Band minimum with Rashba spin–orbit coupling, in a rectangular lattice with plane group p2mg

A spin-½ particle in the infinite plane has H = p² + p₁σy − p₂σx + V, where p₁ and p₂ are the components of −i∇ along ∇x and across it (on the side of ∇y), and

V = −0.6 C₁ − 0.6 C₂
C₁ = sin x sin y
C₂ = cos 2x cos y

The coordinates are the phases bᵢ·r of the cell's reciprocal basis, so ∇² = ∂x² + 0.75∂y², with energies in units of ħ²b₁²/2m. Reciprocal vectors G = (h, j) have integer entries, and |G|² = h² + 0.75j². Bound its least energy E₁ over all Bloch vectors.

Bounds are rounded outwards (lower ones down, upper ones up), and squared distances are rounded up. Percentages come from the printed numbers.

Term by term V ≥ −(0.6×1 + 0.6×1) = −1.2, and subdividing the cell proves V ≥ v = −0.849. First bound E₀, the least energy of p² + V, whose eigenfunction is positive and so fully symmetric.

function | t = p² | mean square
f₁ = 1 | 0 | 1
f₂ = sin x sin y | 1.75 | 1/4
f₃ = cos 2y | 3 | 1/2
f₄ = cos 2x | 4 | 1/2
f₅ = sin x sin 2y | 4 | 1/4
f₆ = cos 2x cos y | 4.75 | 1/4
f₇ = cos 2x cos 2y | 7 | 1/4
f₈ = sin 3x sin 2y | 12 | 1/4

C₁f₁ = f₂
C₂f₁ = f₆
Vf₁ = −0.6 f₂ − 0.6 f₆
C₁f₂ = (1/4) f₁ − (1/4) f₃ − (1/4) f₄ + (1/4) f₇
C₂f₂ = −(1/4) f₅ + (1/4) f₈
Vf₂ = −0.15 f₁ + 0.15 f₃ + 0.15 f₄ + 0.15 f₅ − 0.15 f₇ − 0.15 f₈

Orthogonal to f₁ and f₂, p² + V ≥ t + v ≥ 0.75 − 0.849 = −0.099. So E = −0.1 is a lower bound if the Schur complement of p² + V − E on f₁ and f₂ is nonnegative. Each other function lowers that by at most the product of its couplings over t + v − E, which leaves [[a, b], [b, c]], with
a = 0.1 − 0.09/4.001 ≥ 0.0775
c = 0.4625 − 0.01125/2.251 − 0.016875/3.251 − 0.005625/6.251 − 0.005625/11.251 ≥ 0.4509
b = −0.15
As a > 0 and ac ≥ b², E₀ ≥ −0.1. From above, f₁ + u f₂ has energy (−0.3 u + 0.4375 u²)/(1 + 0.25 u²), and u = 0.33 gives E₀ ≤ −0.049. More functions give −0.0692 ≤ E₀ ≤ −0.0691.

Without V the least energy is min [p² − |p|] = −0.25, so E₁ ≥ −1.099. Multiplying the minimizing spinor plane wave by that eigenfunction gives E₁ ≤ E₀ − 0.25 ≤ −0.319. Completing squares, H = (p₁ + 0.5σy)² + (p₂ − 0.5σx)² − 0.5 + V. A gauge field, even a matrix one, can't bring the kinetic energy below that of the spinor's modulus, so this diamagnetic inequality gives E₁ ≥ E₀ − 0.5 ≥ −0.570. Or give a share s of p² to the spin terms and the rest to V, and add the two parts' least energies. These rows include the best of s = 0.1, 0.2, …, 0.9:

s | spin part ≥ | lattice part ≥ | E₁ ≥
0.5 | −0.500 | −0.133 | −0.633
0.7 | −0.358 | −0.203 | −0.561
0.9 | −0.278 | −0.405 | −0.683

V's symmetries, with the spin turned to match, and time reversal leave 1/4 of the zone, a quadrilateral with corners Γ = (0, 0), Y = (0, 1/2), X = (1/2, 0) and S = (1/2, 1/2). Keep 142 spinor waves, and use H ≥ p² − |p| − 0.849 on the rest, with |p| ≥ |G| − max |k|, in a Schur complement at energy 0.5, to get a lower matrix. Cut the domain into cells, and let μ be the lower matrix's least eigenvalue at k, which is at most the lowest band there. For any point c, μ − |k − c|² is concave in k, so its least value at the corners bounds the whole cell. With rounded entries, eight triangles give E₁ ≥ −0.373:

corners | μ there | c | squared distance to c | least difference
Γ, Y, (1/4, 1/4) | −0.271, −0.345, −0.338 | (0.09, 0.35) | 0.100, 0.025, 0.034 | −0.372
Γ, (1/4, 0), (1/4, 1/4) | −0.271, −0.329, −0.338 | (0.24, 0.15) | 0.075, 0.017, 0.008 | −0.346
(1/4, 0), X, (1/4, 1/4) | −0.329, −0.349, −0.338 | (0.39, 0.11) | 0.029, 0.022, 0.035 | −0.373
(1/4, 1/4), Y, (1/4, 1/2) | −0.338, −0.345, −0.344 | (0.12, 0.39) | 0.032, 0.024, 0.026 | −0.370
(1/4, 1/4), (1/4, 1/2), S | −0.338, −0.344, −0.312 | (0.31, 0.39) | 0.019, 0.013, 0.046 | −0.358
(1/4, 1/4), (3/8, 1/8), (1/2, 1/4) | −0.338, −0.346, −0.343 | (0.38, 0.24) | 0.017, 0.010, 0.015 | −0.358
(1/4, 1/4), (1/2, 1/4), S | −0.338, −0.343, −0.312 | (0.38, 0.29) | 0.019, 0.016, 0.048 | −0.360
(3/8, 1/8), X, (1/2, 1/4) | −0.346, −0.349, −0.343 | (0.48, 0.11) | 0.012, 0.010, 0.016 | −0.359

Ritz's value at (0, 25/64), found by the bisection below, gives E₁ ≤ −0.351996. The slack is the distance to the best upper bound, as a share of E₀ − E₁ ≈ 0.283. Now bisect the worst cell repeatedly, each half keeping its parent's bound if that is better. Here the corner values and distances aren't rounded.

method | E₁ ≥ | slack | time
diamagnetic | −0.570 | 77% | –
sharing, s = 0.7 | −0.561 | 74% | –
two triangles | −0.409 | 20% | 52 ms
eight triangles | −0.371 | 6.7% | 0.3 s
30 triangles | −0.3543 | 0.81% | 1.2 s
120 triangles | −0.352002 | 0.0021% | 4.7 s

So −0.352002 ≤ E₁ ≤ −0.351996. At Γ the band is at least −0.271, so the minimum isn't there. The spin terms gain between 1.13 and 1.14 times what they do without V. At other couplings:

spin–orbit terms times | E₀ − E₁ | without V | a near-best k
0.5 | [0.067, 0.068] | 0.063 | (0, 0.29)
1 | [0.282, 0.283] | 0.250 | (0, 0.39)
1.5 | [0.672, 0.673] | 0.563 | (0.15, 0)